Two strictly correlated electrons in a nanocrystal of 14 cubes

In continuous space, the density ρ is constant on unit cubes, listed with their lowest corners: A (1,0,0) 0.05, B (0,1,0) 0.1, C (1,1,0) 0.05, D (0,2,0) 0.1, E (1,2,0) 0.05, F (1,0,1) 0.2, G (2,0,1) 0.15, H (3,0,1) 0.1, J (0,1,1) 0.25, K (1,1,1) 0.2, L (0,2,1) 0.25, M (1,2,1) 0.25, P (0,1,2) 0.1, Q (1,1,2) 0.15. Pairs at distance d repel with w = 1/√(d² + 1). V is the least mean repulsion of any plan, a joint distribution of the 2 positions with density ρ.

Bounds on V are rounded outwards (lower ones down, upper ones up), and the constant κ is rounded up. Gaps come from the printed numbers.

With ∫rρ = (2.55, 3.15, 2.9) and ∫r²ρ = 15.90, the mean d² of a pair is at most about 2(15.90 − 24.84/2) = 6.96, which would need a fixed centre of mass. As w is falling and convex in d², V ≥ 0.354.

A plan on cell centres becomes a continuous one, with the same distances, when all particles slide together across their cells. This one gives V ≤ 0.436:
probability | cells | d² | repulsion, rounded
0.05 | AM | 5 | 0.4082
0.1 | BQ | 5 | 0.4082
0.05 | CP | 5 | 0.4082
0.05 | DK | 3 | 0.5000
0.05 | DQ | 6 | 0.3780
0.05 | EP | 6 | 0.3780
0.05 | FL | 5 | 0.4082
0.15 | FM | 4 | 0.4472
0.1 | GJ | 5 | 0.4082
0.05 | GL | 8 | 0.3333
0.1 | HJ | 10 | 0.3015
0.05 | JM | 2 | 0.5774
0.15 | KL | 2 | 0.5774

For a lower bound, take any plan and round each coordinate up or down at random, independently and without bias, to a mesh of spacing h. That adds a variance of h²/6 on average, so if w″ ≤ κ the repulsion rises by at most κh²/6 for each pair and axis, or κh²/2 in all. Here w″ peaks at d² = 1.5, and κ = 0.203 suffices. Whatever the plan, each cell's weight goes equally to its corners, giving node occupations m. So for any potential u on the nodes, the rounded plan costs at least the mesh bound, Σmu + min(repulsion − Σu), minimized over all their configurations. For h = 1, with an optimal u rounded:
y = 0, z = 0, x = 1, 2: m = 0.00625, 0.00625; u = 0.084, 0.067
y = 1, z = 0, x = 0, 1, 2: m = 0.0125, 0.025, 0.0125; u = 0.129, 0.159, 0.129
y = 2, z = 0, x = 0, 1, 2: m = 0.025, 0.0375, 0.0125; u = 0.146, 0.174, 0.158
y = 3, z = 0, x = 0, 1, 2: m = 0.0125, 0.01875, 0.00625; u = 0.097, 0.114, 0.097
y = 0, z = 1, x = 1, 2, 3, 4: m = 0.03125, 0.05, 0.03125, 0.0125; u = 0.15, 0.129, 0.067, 0.009
y = 1, z = 1, x = 0, 1, 2, 3, 4: m = 0.04375, 0.10625, 0.08125, 0.03125, 0.0125; u = 0.191, 0.257, 0.203, 0.114, 0.04
y = 2, z = 1, x = 0, 1, 2: m = 0.0875, 0.15625, 0.06875; u = 0.21, 0.281, 0.224
y = 3, z = 1, x = 0, 1, 2: m = 0.04375, 0.08125, 0.0375; u = 0.148, 0.189, 0.158
y = 0, z = 2, x = 1, 2, 3, 4: m = 0.025, 0.04375, 0.03125, 0.0125; u = 0.135, 0.12, 0.058, 0
y = 1, z = 2, x = 0, 1, 2, 3, 4: m = 0.04375, 0.1125, 0.0875, 0.03125, 0.0125; u = 0.176, 0.242, 0.19, 0.101, 0.03
y = 2, z = 2, x = 0, 1, 2: m = 0.075, 0.15, 0.075; u = 0.197, 0.272, 0.21
y = 3, z = 2, x = 0, 1, 2: m = 0.03125, 0.0625, 0.03125; u = 0.136, 0.174, 0.144
y = 1, z = 3, x = 0, 1, 2: m = 0.0125, 0.03125, 0.01875; u = 0.114, 0.15, 0.12
y = 2, z = 3, x = 0, 1, 2: m = 0.0125, 0.03125, 0.01875; u = 0.131, 0.165, 0.144
Rounded down, Σmu is 0.3735 and the minimum is −0.0234, with particles at (4, 1, 1) and (1, 2, 2).

Finer meshes, with upper bounds from sliding plans across cells of side h (the best of which stands for V in gap/V), give
h | nodes | mesh bound | κh²/2, rounded up | V ≥ | V ≤ | gap/V | time
1 | 47 | 0.350 | 0.102 | 0.248 | 0.436 | 48% | 0.01 s
1/2 | 221 | 0.376 | 0.026 | 0.350 | 0.398 | 12% | 0.07 s
1/3 | 607 | 0.3821 | 0.0113 | 0.3708 | 0.3915 | 5.3% | 0.4 s
1/4 | 1289 | 0.3840 | 0.0064 | 0.3776 | 0.3895 | 3.1% | 2 s

Averages over the finest plan (uncertified):
one electron in | its partner's position | distance
A, around (1.5, 0.5, 0.5) | (1.1, 2.2, 1.9) | 2.4
B, around (0.5, 1.5, 0.5) | (1.6, 1.8, 2.3) | 2.3
C, around (1.5, 1.5, 0.5) | (0.7, 1.7, 2.5) | 2.3
D, around (0.5, 2.5, 0.5) | (1.5, 1.3, 2.1) | 2.3
E, around (1.5, 2.5, 0.5) | (0.9, 1.2, 2.2) | 2.3
F, around (1.5, 0.5, 1.5) | (0.9, 2.7, 1.4) | 2.4
G, around (2.5, 0.5, 1.5) | (0.5, 2.1, 1.5) | 2.6
H, around (3.5, 0.5, 1.5) | (0.8, 1.6, 1.5) | 3.0
J, around (0.5, 1.5, 1.5) | (2.5, 1.5, 1.5) | 2.4
K, around (1.5, 1.5, 1.5) | (0.8, 1.9, 1.3) | 2.2
L, around (0.5, 2.5, 1.5) | (1.9, 0.7, 1.4) | 2.5
M, around (1.5, 2.5, 1.5) | (0.9, 0.8, 1.4) | 2.2
P, around (0.5, 1.5, 2.5) | (1.6, 1.8, 0.8) | 2.2
Q, around (1.5, 1.5, 2.5) | (0.7, 1.8, 0.5) | 2.4